The lowest band of a two-dimensional electron in a reversing magnetic field

H = −∂²/∂x² + (−i∂/∂y − A(x))² acts in the continuum plane. The field B = A′ is −1 for x < 0, −0.5 for 0 < x < 1, 2 for 1 < x < 2 and 1 for x > 2, and A(0) = 0. Enclose E, the bottom of the spectrum.

Bounds are rounded outwards (lower ones down, upper ones up), and the least values of G and the parabolas' minima are rounded down. Gaps come from the printed numbers.

Here A = −x, −½x, 2x − 2.5 and x − 0.5 in turn. For ψ = e^(iky)f(x), the potential for f is (A − k)², with lowest level E(k). The commutator of the two velocities gives H ≥ B ≥ −1. Dropping the field altogether gives 0.

From above, take f = 6 + x − x² on −2 < x < 3, and 0 elsewhere.
x | ∫f² | ∫f′² | ∫Af² | ∫A²f²
−2 to 0 | 496/15 | 62/3 | 292/15 | 1808/105
0 to 1 | 1141/30 | 1/3 | −1141/120 | 331/105
1 to 2 | 811/30 | 13/3 | 607/60 | 10273/840
2 to 3 | 181/30 | 49/3 | 32/3 | 3209/168
The best k is ⟨A⟩ ≈ 0.2951, with energy 0.4000 + 0.4963 − 0.0871, so E ≤ 0.810.

At k = 0.2, for any continuous F, expanding ∫(f′ + Ff)² ≥ 0 bounds E(k) by the least of G = F′ − F² + (A − 0.2)².
x | F | G | least
below −1.5 | −0.07 + 0.9x | 0.9351 + 0.526x + 0.19x² | 0.573
−1.5 to −1.25 | −0.04 + 0.92x | 0.9584 + 0.4736x + 0.1536x² | 0.593
−1.25 to −1 | −0.04 + 0.92x | 0.9584 + 0.4736x + 0.1536x² | 0.606
−1 to −0.75 | −0.08 + 0.88x | 0.9136 + 0.5408x + 0.2256x² | 0.598
−0.75 to −0.5 | −0.11 + 0.84x | 0.8679 + 0.5848x + 0.2944x² | 0.594
−0.5 to −0.25 | −0.13 + 0.8x | 0.8231 + 0.608x + 0.36x² | 0.609
−0.25 to 0 | −0.16 + 0.68x | 0.6944 + 0.6176x + 0.5376x² | 0.573
0 to 0.25 | −0.16 + 0.56x | 0.5744 + 0.3792x − 0.0636x² | 0.574
0.25 to 0.5 | −0.14 + 0.48x | 0.5004 + 0.3344x + 0.0196x² | 0.585
0.5 to 0.75 | −0.1 + 0.4x | 0.43 + 0.28x + 0.09x² | 0.592
0.75 to 1 | −0.01 + 0.28x | 0.3199 + 0.2056x + 0.1716x² | 0.570
1 to 1.25 | −0.49 + 0.76x | 7.8099 − 10.0552x + 3.4224x² | 0.588
1.25 to 1.5 | −0.79 + x | 7.6659 − 9.22x + 3x² | 0.585
1.5 to 1.75 | −0.79 + x | 7.6659 − 9.22x + 3x² | 0.581
1.75 to 2 | −0.58 + 0.88x | 7.8336 − 9.7792x + 3.2256x² | 0.598
above 2 | −0.82 + x | 0.8176 + 0.24x | 1.297
So E(0.2) ≥ 0.570, against an uncertified estimate of 0.671.

Outside −3 ≤ k ≤ 4, |A − k| ≥ 2.5 for 0 ≤ x ≤ 2. Any zero of A − k then has 2.5 magnetic lengths of uniform field on each side. Cut out with Neumann ends, that oscillator starts above 0.98|B|, and the potential is higher everywhere else, so E(k) ≥ 0.98. In between, E(k) − k² is a minimum of functions linear in k, so it's concave and lies above its chords. Fine step potentials bound E(k) at each node:
k | E(k) ≥ | parabola below E back to the last node (rounded) | its minimum
−3 | 9.245 | – | –
0 | 0.696 | k² + 0.1503k + 0.6960 | 0.690 at −0.08
0.2 | 0.671 | k² − 0.3250k + 0.6960 | 0.669 at 0.16
0.4 | 0.691 | k² − 0.5000k + 0.7310 | 0.668 at 0.25
1 | 0.889 | k² − 1.0700k + 0.9590 | 0.672 at 0.54
1.7 | 0.992 | k² − 2.5529k + 2.4419 | 0.812 at 1.28
2.5 | 0.999 | k² − 4.1913k + 5.2271 | 0.835 at 2.10
3.2 | 0.999 | k² − 5.7000k + 8.9990 | 0.876 at 2.85
4 | 0.999 | k² − 7.2000k + 13.7990 | 0.839 at 3.60
The weakest stretch, 0.2 to 0.4, gives E ≥ 0.668.

Finite elements at k = 0.203 give E ≤ 0.671169. Adding nodes where the bound is weakest, with each E(k) bounded to five places:
nodes | weakest k | lower | gap/max abs(B) | seconds
2 | 1.09 | −7.5 | 4.1 | 0.9
4 | 0.04 | −0.03 | 0.35 | 2
7 | 0.40 | 0.53 | 0.071 | 2
11 | 0.21 | 0.67095 | 1.1e-4 | 4
12 | 0.19 | 0.671069 | 5.0e-5 | 4
With 12 nodes, the parabolas stay above the unrounded upper bound outside [0.16, 0.25], so any minimizing k lies there.

At k = 0.203, ⟨x⟩ ≈ 0.28, ⟨(A − k)²⟩ ≈ 0.315 and E″ ≈ 1.2, and the regions hold 0.3791, 0.4116, 0.1904 and 0.0189 of the state (uncertified). The band dips at least 0.328 below the bulk Landau level 1.